Adding strictly correlated electrons to 8 sites of a square lattice

A finite lattice model has any number of electrons, at most one per site. The sites are A (0,0), B (1,0), C (2,0), D (0,1), E (1,1), F (2,1), G (1,2), H (2,2):

  A B C
  D E F
    G H

The Coulomb pair energy 60/r is rounded to w = 60, 42, 30, 27, 21 at squared distances r² = 1, 2, 4, 5, 8. For 0 ≤ x ≤ 0.8 the mean occupations are ρ = A 0.5, B 0.3, C 0.2 + x, D x, E 0.6, F 0.5, G 0.3, H x. A plan is a mixture of configurations (lists of occupied sites) with these means, and V(x) is the least mean repulsion of any plan.

The pair energies are
   B  C  D  E  F  G  H
A 60 30 60 42 27 27 21
B    60 42 60 42 30 27
C       27 42 60 27 30
D          60 30 42 27
E             60 60 42
F                42 60
G                   60

Lower bounds. For a potential u on the sites, let c be the least of repulsion minus summed u over the 256 configurations. Averaging over a plan gives V(x) ≥ c + Σ u_i ρ_i(x), a line of slope u_C + u_D + u_H. Each u below is optimal at the stated x, and a configuration that attains c is in brackets.
1. At x = 0, u = (72, 90, 72, 72, 105, 87, 72, 63) has c = 114 − 249 = −135 (ACE) and Σuρ = 205.5 + 207x, so V ≥ 70.5 + 207x.
2. At x = 0.8, u = (153, 186, 177, 174, 216, 207, 174, 177) has c = 381 − 897 = −516 (ACDEH) and Σuρ = 453 + 528x, so V ≥ −63 + 528x.
3. Lines 1 and 2 cross at x ≈ 0.42, where u = (93, 126, 126, 114, 162, 147, 114, 99) has c = 207 − 480 = −273 (ACEH) and Σuρ = 314.4 + 339x, so V ≥ 41.4 + 339x.
4. Lines 1 and 3 cross at x ≈ 0.22, where u = (93, 111, 102, 108, 141, 117, 108, 93) has c = 207 − 429 = −222 (ACEH) and Σuρ = 275.7 + 303x, so V ≥ 53.7 + 303x.
5. Lines 2 and 3 cross at x ≈ 0.55, where u = (144, 174, 174, 165, 192, 192, 141, 141) has c = 372 − 816 = −444 (ACDFG) and Σuρ = 412.5 + 480x, so V ≥ −31.5 + 480x.
6. Lines 1 and 4 cross at x ≈ 0.18, where u = (72, 90, 81, 87, 120, 96, 87, 72) has c = 114 − 273 = −159 (ACE) and Σuρ = 225.3 + 240x, so V ≥ 66.3 + 240x.
7. Lines 3 and 4 cross at x ≈ 0.34, where u = (96, 114, 114, 114, 147, 132, 114, 96) has c = 207 − 453 = −246 (ACEH) and Σuρ = 293.4 + 324x, so V ≥ 47.4 + 324x.
8. Lines 3 and 5 cross at x ≈ 0.52, where u = (120, 147, 147, 141, 165, 165, 114, 114) has c = 234 − 573 = −339 (ACDF) and Σuρ = 349.2 + 402x, so V ≥ 10.2 + 402x.
9. Lines 2 and 5 cross at x ≈ 0.66, where u = (153, 183, 174, 174, 216, 207, 156, 156) has c = 381 − 873 = −492 (ACDEH) and Σuρ = 446.1 + 504x, so V ≥ −45.9 + 504x.
10. Lines 1 and 6 cross at x ≈ 0.13, where u = (72, 90, 72, 87, 120, 87, 87, 63) has c = 114 − 264 = −150 (ACE) and Σuρ = 219 + 222x, so V ≥ 69 + 222x.
11. Lines 3 and 8 cross at x ≈ 0.50, where u = (96, 129, 129, 117, 165, 150, 114, 99) has c = 207 − 489 = −282 (ACEH) and Σuρ = 320.7 + 345x, so V ≥ 38.7 + 345x.
12. Lines 5 and 8 cross at x ≈ 0.53, where u = (144, 171, 171, 165, 189, 189, 138, 138) has c = 372 − 807 = −435 (ACDFG) and Σuρ = 406.8 + 474x, so V ≥ −28.2 + 474x.
13. Lines 2 and 9 cross at x ≈ 0.71, where u = (153, 183, 174, 174, 216, 207, 174, 174) has c = 381 − 891 = −510 (ACDEH) and Σuρ = 451.5 + 522x, so V ≥ −58.5 + 522x.

Upper bounds. At both ends, and wherever the highest line changes, a plan attains it:
x = 0: 0.3 AFG + 0.2 BE + 0.2 CE + 0.1 AE + 0.1 AEF + 0.1 BF costs 0.3·96 + 0.2·60 + 0.2·42 + 0.1·42 + 0.1·129 + 0.1·42 = 70.5.
Lines 1 and 10, x = 1.5/15 = 0.1: 0.2 AFG + 0.2 CE + 0.1 ACE + 0.1 AEF + 0.1 AEH + 0.1 BDF + 0.1 BE + 0.1 BFG costs 0.2·96 + 0.2·42 + 0.1·114 + 0.1·129 + 0.1·105 + 0.1·114 + 0.1·60 + 0.1·114 = 91.2.
Lines 10 and 6, x = 2.7/18 = 0.15: 0.2 BFG + 0.15 ACE + 0.15 AEH + 0.15 CE + 0.1 AEF + 0.1 AFG + 0.1 BDF + 0.05 CDE costs 0.2·114 + 0.15·114 + 0.15·105 + 0.15·42 + 0.1·129 + 0.1·96 + 0.1·114 + 0.05·129 = 102.3.
Lines 6 and 4, x = 12.6/63 = 0.2: 0.2 ACE + 0.2 BFG + 0.1 AEF + 0.1 AEH + 0.1 AFG + 0.1 BDF + 0.1 CDE + 0.1 CEH costs 0.2·114 + 0.2·114 + 0.1·129 + 0.1·105 + 0.1·96 + 0.1·114 + 0.1·129 + 0.1·114 = 114.3.
Lines 4 and 7, x = 6.3/21 = 0.3: 0.3 ACEH + 0.2 BFG + 0.2 CDE + 0.1 AEF + 0.1 AFG + 0.1 BDF costs 0.3·207 + 0.2·114 + 0.2·129 + 0.1·129 + 0.1·96 + 0.1·114 = 144.6.
Lines 7 and 3, x = 6/15 = 0.4: 0.4 ACEH + 0.1 AEF + 0.1 BDF + 0.1 BDFG + 0.1 BFG + 0.1 CDE + 0.1 CDFG costs 0.4·207 + 0.1·129 + 0.1·114 + 0.1·228 + 0.1·114 + 0.1·129 + 0.1·228 = 177.
Lines 3 and 11, x = 2.7/6 = 0.45: 0.45 ACEH + 0.2 BDFG + 0.1 BDF + 0.1 CDFG + 0.05 AEF + 0.05 CDE + 0.05 CEF costs 0.45·207 + 0.2·228 + 0.1·114 + 0.1·228 + 0.05·129 + 0.05·129 + 0.05·162 = 193.95.
Lines 11 and 8, x = 28.5/57 = 0.5: 0.5 ACEH + 0.2 BDFG + 0.1 BDF + 0.1 CDEF + 0.1 CDFG costs 0.5·207 + 0.2·228 + 0.1·114 + 0.1·279 + 0.1·228 = 211.2.
Lines 8 and 12, x = 38.4/72 = 8/15: 7/15 ACEH + 7/30 BDFG + 0.1 CDEF + 1/15 CDFG + 1/30 ACDF + 1/30 BCDF + 1/30 BDFH + 1/30 CDEH costs (7/15)·207 + (7/30)·228 + 0.1·279 + (1/15)·228 + (1/30)·234 + (1/30)·261 + (1/30)·228 + (1/30)·228 = 224.6.
Lines 12 and 5, x = 3.3/6 = 0.55: 0.45 ACEH + 0.2 BDFG + 0.1 CDEF + 0.05 ACDFG + 0.05 BCDF + 0.05 BDFH + 0.05 CDEH + 0.05 CDFG costs 0.45·207 + 0.2·228 + 0.1·279 + 0.05·372 + 0.05·261 + 0.05·228 + 0.05·228 + 0.05·228 = 232.5.
Lines 5 and 9, x = 14.4/24 = 0.6: 0.4 ACEH + 0.1 ACDFG + 0.1 BCDFG + 0.1 BDFG + 0.1 BDFH + 0.1 CDEF + 0.1 CDEH costs 0.4·207 + 0.1·372 + 0.1·402 + 0.1·228 + 0.1·228 + 0.1·279 + 0.1·228 = 256.5.
Lines 9 and 13, x = 12.6/18 = 0.7: 0.2 ACEH + 0.2 BCDFG + 0.2 CDEH + 0.1 ACDEH + 0.1 ACDFG + 0.1 ACEFH + 0.1 BDFH costs 0.2·207 + 0.2·402 + 0.2·228 + 0.1·381 + 0.1·372 + 0.1·414 + 0.1·228 = 306.9.
Lines 13 and 2, x = 4.5/6 = 0.75: 0.25 BCDFG + 0.2 CDEH + 0.15 ACDEH + 0.15 ACEH + 0.1 ACDFH + 0.1 ACEFH + 0.05 BDFGH costs 0.25·402 + 0.2·228 + 0.15·381 + 0.15·207 + 0.1·372 + 0.1·414 + 0.05·402 = 333.
x = 0.8: 0.2 ACDEH + 0.2 BCDFG + 0.2 CDEH + 0.1 ACDFH + 0.1 ACEFH + 0.1 ACEGH + 0.1 BCDFH costs 0.2·381 + 0.2·402 + 0.2·228 + 0.1·372 + 0.1·414 + 0.1·381 + 0.1·405 = 359.4.
Mixing neighbouring plans attains it in between, so V is exact throughout. Its greatest sag below its end-to-end chord is 39.86, and relative to that the largest gap was 65% with 2 lines, 13% with 3 or 4, 4.0% with 5, 3.4% with 6 to 8, 1.0% with 9, 0.68% with 10 and 0.56% with 11 or 12.

At a kink two potentials are optimal, so their difference stops a combination of counts n from fluctuating:
x | slope | in every optimal plan
0.1 | 207 → 222 | n(DEG) = 1
0.15 | 222 → 240 | n(CFH) = 1
0.2 | 240 → 303 | n(ABCDEFGH) = 3
0.3 | 303 → 324 | 5n(F) + 4n(C) + 2n(DEG) + n(ABH) = 8, and also n(CF) = 1
0.4 | 324 → 339 | 5n(EF) + 4n(BC) + n(H) − n(A) = 9, and also n(BCEF) = 2
0.45 | 339 → 345 | n(ABCDEF) = 3
0.5 | 345 → 402 | 8n(AD) + 6n(BC) + 5n(FH) = 19, and also n(AD) = 1
8/15 | 402 → 474 | n(ABCDEFGH) = 4
0.55 | 474 → 480 | n(BCEFGH) = 3
0.6 | 480 → 504 | 8n(E) + 5n(FGH) + 3n(ABD) = 16, and also n(ABDE) = 2
0.7 | 504 → 522 | n(GH) = 1
0.75 | 522 → 528 | n(BCH) = 2
For any bias b between 402 and 474, V(x) − bx is least at x = 8/15. Of the slope's overall rise of 321, the kinks where the total number is sharp carry 63 at x = 0.2 (three electrons) and 72 at x = 8/15 (four electrons).